A particle in a convex heptagon

The vertices are A(3, 0), B(5, 0), C(7, 2), D(6, 6), E(1, 6), F(0, 2) and G(1, 1). Bound the lowest eigenvalue λ of the continuum −∇² with hard walls.

Bounds are rounded outwards (lower ones down, upper ones up), and mean energies are rounded up. Gaps and errors come from the printed bounds.

Each side has a linear function d that vanishes on it, and a point's distance from it is d/|∇d|.

side | function | length | value at (4, 3) | length/distance
AB | d₁ = y | 2 | 3 | 2/3
BC | d₂ = y + 5 − x | 2√2 | 4 | 1
CD | d₃ = 30 − 4x − y | √17 | 11 | 17/11
DE | d₄ = 6 − y | 5 | 3 | 5/3
EF | d₅ = 4x + 2 − y | √17 | 15 | 17/15
FG | d₆ = x + y − 2 | √2 | 5 | 2/5
GA | d₇ = x + 2y − 3 | √5 | 7 | 5/7

The area is S = 33.5, the perimeter P = 21.725, and the last column adds up to Q = 7.1264. As d₃ + 7d₄ + 4d₇ = 60, the inradius is R ≤ 60/(√17 + 7 + 4√5) ≤ 2.990. With j = 2.4048255… the first zero of J₀, the classical inequalities for convex regions give:

name | inequality | bound
Hersch | λ ≥ (π/2R)² | 0.2759
Makai | λ ≥ (πP/4S)² | 0.2594
Faber–Krahn | λ ≥ πj²/S | 0.5423
Pólya–Szegő | λ ≤ j²Q/2S | 0.6152
Pólya | λ ≤ (πP/2S)² | 1.038

Next, |∇ψ|² = (8/9)(∂yψ)² + (1/18)(3∂xψ − ∂yψ)² + (1/18)(3∂xψ + ∂yψ)². The longest chords in these directions are 6×(0, 1) (between B and (5, 6)), (28/13)×(3, −1) (between C and (7/13, 54/13)) and (28/13)×(3, 1) (between F and (84/13, 54/13)). On a chord t×v, the squared derivative along v costs at least π²/t², so λ ≥ π²(2/81 + 169/14112 + 169/14112) ≥ 0.4800.

Barta's bound is the infimum of −∇²φ/φ for a positive φ. With φ = d₁^0.2 d₂^0.6 d₃^0.7 d₄^0.8 d₅^0.8 d₆^0.1 d₇^0.8 that ratio is

0.16/d₁² + 0.48/d₂² + 3.57/d₃² + 0.16/d₄² + 2.72/d₅² + 0.18/d₆² + 0.8/d₇² − 0.24/(d₁d₂) + 0.28/(d₁d₃) + 0.32/(d₁d₄) + 0.32/(d₁d₅) − 0.04/(d₁d₆) − 0.64/(d₁d₇) − 2.52/(d₂d₃) + 0.96/(d₂d₄) + 4.8/(d₂d₅) − 0.96/(d₂d₇) − 1.12/(d₃d₄) + 16.8/(d₃d₅) + 0.7/(d₃d₆) + 6.72/(d₃d₇) − 1.28/(d₄d₅) + 0.16/(d₄d₆) + 2.56/(d₄d₇) − 0.48/(d₅d₆) − 2.56/(d₅d₇) − 0.48/(d₆d₇).

Exact Bernstein coefficients on 15 triangles show it to be at least 0.41. At (3.4, 2.5), where d = (2.5, 4.1, 13.9, 3.5, 13.1, 3.9, 5.4), it is 0.4115. This bound is below Faber–Krahn's.

Crouzeix–Raviart elements prove λ₂ ≥ 1.35, so Temple's bound is mean − variance/(1.35 − mean). The trial states are d₁d₂d₃d₄d₅d₆d₇ times a polynomial. The mean energy and variance below belong to the polynomial that is best for Temple, and Rayleigh's upper bound has its own.

degree | terms | mean | variance | Temple | Rayleigh | gap/Rayleigh | time
0 | 1 | 0.8204 | 0.3432 | 0.1723 | 0.8204 | 79% | 6 ms
1 | 3 | 0.6906 | 0.123 | 0.5040 | 0.6586 | 23% | 7 ms
2 | 6 | 0.6877 | 0.1195 | 0.5072 | 0.6115 | 17% | 9 ms
4 | 15 | 0.6985 | 0.1176 | 0.5179 | 0.5788 | 11% | 10 ms
6 | 28 | 0.6919 | 0.11043 | 0.5240 | 0.5679 | 7.7% | 20 ms
8 | 45 | 0.6861 | 0.1053 | 0.5274 | 0.5640 | 6.5% | 50 ms

Lehmann–Goerisch with 906 quintic finite-element functions gives 0.5612416 ≤ λ ≤ 0.5612424. Measured from the latter, Temple's error at degree 8 is about 12 times Rayleigh's. At G, with 161.6°, ψ grows as r^1.11, but these polynomials as r².